Boundary terms in a cluster bound for the spinless t–V model on the chain of linked squares at n = 1/4

Spinless fermions move on an infinite one-dimensional lattice with sites A, B, C and D in each cell. Each cell's bonds, with the far end's cell offset in brackets, are of two types:
  α (in squares): A–B, A–C, B–D, C–D
  β (links): D–A(1)
Coordination numbers are 3 for A and D, and 2 for B and C.

  H = Σ_bonds [−t T_ij + V n_i n_j],

with T_ij = c†_i c_j + h.c. and n_i = c†_i c_i. Here t = 1 and V = 6. There are n = 1/4 fermions per site, or 1 per cell, and e is the ground-state energy per site.

Take the cluster A0 B0 C0 D0 A1 B1, with sites numbered 1 to 6 in that order. Sites are named by position, so B1 is site B of cell 1. Which equalities between the means of equivalent operators raise its lower bound on e most, starting from equal weights?

Bounds are rounded outwards (lower ones down, upper ones up). Gaps and percentages come from the printed numbers.

Averaging a ground state over the lattice's symmetries keeps its energy and gives equivalent terms equal means. The equivalent sites are A ~ D and B ~ C. So if a cluster operator h has the same total coefficient, for each type of term, as one cell of H − μ Σ n_i, then 4e − μ = ⟨h⟩, which is at least the lowest level λ of h over all sectors of particle number. Each bound has its own best μ, and a cluster's means refer to a mixture of the lowest states of h with the right density. The cluster has the bonds α 12 13 24 34 56, β 45. Equal weights give
  h = −0.8(T_12 + T_13 + T_24 + T_34 + T_56) − T_45 + 4.8(n_1 n_2 + n_1 n_3 + n_2 n_4 + n_3 n_4 + n_5 n_6) + 6 n_4 n_5 − μ[(2/3)(n_1 + n_2 + n_3 + n_4 + n_5 + n_6)],
and e ≥ −0.52401 at μ ≈ −0.82. The largest sector has 20 states. Some of the means that should agree are (uncertified)
  T_12 0.462, T_13 0.462, T_24 0.372, T_34 0.372, T_56 0.503;
  n_1 0.291, n_4 0.253, n_5 0.308;
  n_2 0.203, n_3 0.203, n_6 0.242.

Upper bounds come from trial states. Uncorrelated sites, filled at random, have energy 0.46875. A Hartree–Fock state with about equal densities on equivalent sites gives e ≤ −0.44510. Matrix-product states of bond dimension 16 and 40 give e ≤ −0.47782 and −0.47788. A gap is the distance from a lower bound to −0.47788, relative to the energy 0.46875 + 0.47788 = 0.94663 gained over the uncorrelated sites.

If operators F and G are equivalent in the lattice, a multiple of F − G may be added to h, and the best one forces ⟨F⟩ = ⟨G⟩. For the five types of operator whose means disagree most, among simple ones on up to three orbitals, imposing just the most violated relation gives
  T_56 − T_24, with mean 0.131: e ≥ −0.52019;
  T_46 − T_35, with mean 0.071: e ≥ −0.52285;
  n_5 − n_4, with mean 0.055: e ≥ −0.52315;
  n_6 − n_3, with mean 0.039: e ≥ −0.52352;
  n_2 T_56 − n_6 T_24, with mean 0.021: e ≥ −0.52355.
Each step below makes such trials and keeps the best, reoptimizing all coefficients. An arrow is a translation, and ~ another symmetry.
step | F | G | their sites | ⟨F⟩, ⟨G⟩ before | both after | lower bound | its rise as a share of the starting gap
1 | T_56 | T_24 | A1 B1 ~ B0 D0 | 0.503, 0.372 | 0.450 | −0.52019 | 8.3%
2 | T_12 | T_34 | A0 B0 ~ C0 D0 | 0.476, 0.385 | 0.429 | −0.51907 | 2.4%
3 | n_4 | n_1 | D0 ~ A0 | 0.303, 0.253 | 0.288 | −0.51749 | 3.4%
4 | T_13 | T_24 | A0 C0 ~ B0 D0 | 0.472, 0.428 | 0.440 | −0.51620 | 2.8%
5 | n_6 | n_3 | B1 ~ C0 | 0.254, 0.208 | 0.212 | −0.51506 | 2.5%
6 | n_3 T_45 | n_6 T_45 | C0 D0 A1 ~ B1 D0 A1 | 0.022, 0.013 | 0.018 | −0.51474 | 0.7%
7 | n_5 T_13 | n_5 T_12 | A1 A0 C0 ~ A1 A0 B0 | 0.160, 0.154 | 0.157 | −0.51472 | 0.04%
8 | n_5 T_26 | n_4 T_26 | A1 B0 B1 ~ D0 B0 B1 | −0.017, −0.020 | −0.019 | −0.51467 | 0.1%
9 | T_25 | T_35 | B0 A1 ~ C0 A1 | 0.201, 0.191 | 0.196 | −0.51463 | 0.1%

At step 3 the largest mismatch, 0.053 between n_6 and n_3, would have gained 0.00086, against 0.00158 for the one kept. Steps 6, 7, 8 and 9 bring in operators that h did not contain. Rounded to three decimals, the final certificate, at μ = −0.273, adds to h
  0.201(T_56 − T_24) + 0.278(T_12 − T_34) + 0.45(n_4 − n_1) + 0.286(T_13 − T_24) + 0.224(n_6 − n_3) + 0.168(n_3 T_45 − n_6 T_45) + 0.025(n_5 T_13 − n_5 T_12) + 0.179(n_5 T_26 − n_4 T_26) + 0.031(T_25 − T_35).
With 0, 1, 2, … fermions the lowest levels are about 0.00, −1.785, −1.786, −0.67, 4.99, 14.29, 31.09. The proved minimum gives e ≥ [−1.78588 − 0.273]/4 = −0.51472. A separate certificate, not shown, has less rounded coefficients, and its own minimum over all particle numbers gives −0.51463.

Optimizing the weights of H's terms imposes 12 relations and gives −0.51461. Whole families add to that:
family | more relations | lower bound | share of that gap closed
+ T_ij | 2 | −0.51452 | 0.2%
+ the families on up to two orbitals together | 4 | −0.51430 | 0.8%
+ the families on up to three orbitals together | 35 | −0.51429 | 0.9%
The single family's largest mismatch at the optimized weights is T_35 0.196 against T_46 0.190.
The families n_i n_j, n_k T_ij and n_k n_i n_j, with 33 relations in all, gain next to nothing alone and have no row. The last row took <0.1 s from a warm start, and the nine chosen relations reach 97% of its gain over their starting point.

The gap 0.03641 of the best bound splits among the terms of H by the difference of their uncertified means:
term | coefficient per site | mean in the bound | in the best trial state | part of the gap
T_ij on α bonds | −1 | 0.43192 | 0.45806 | −0.0261
n_i n_j on α bonds | 6 | 0.00186 | 0.00148 | −0.0023
T_ij on β bonds | −0.25 | 0.40830 | 0.18740 | 0.0552
n_i n_j on β bonds | 1.5 | 0.00569 | 0.01210 | 0.0096

Result: −0.51429 ≤ e ≤ −0.47788, a gap of 3.8%. The lower bound comes from adding the families on up to three orbitals together, by a separate certificate that is not shown. The best mean-field energy found, −0.44510, is too high by 0.03278 to 0.06919.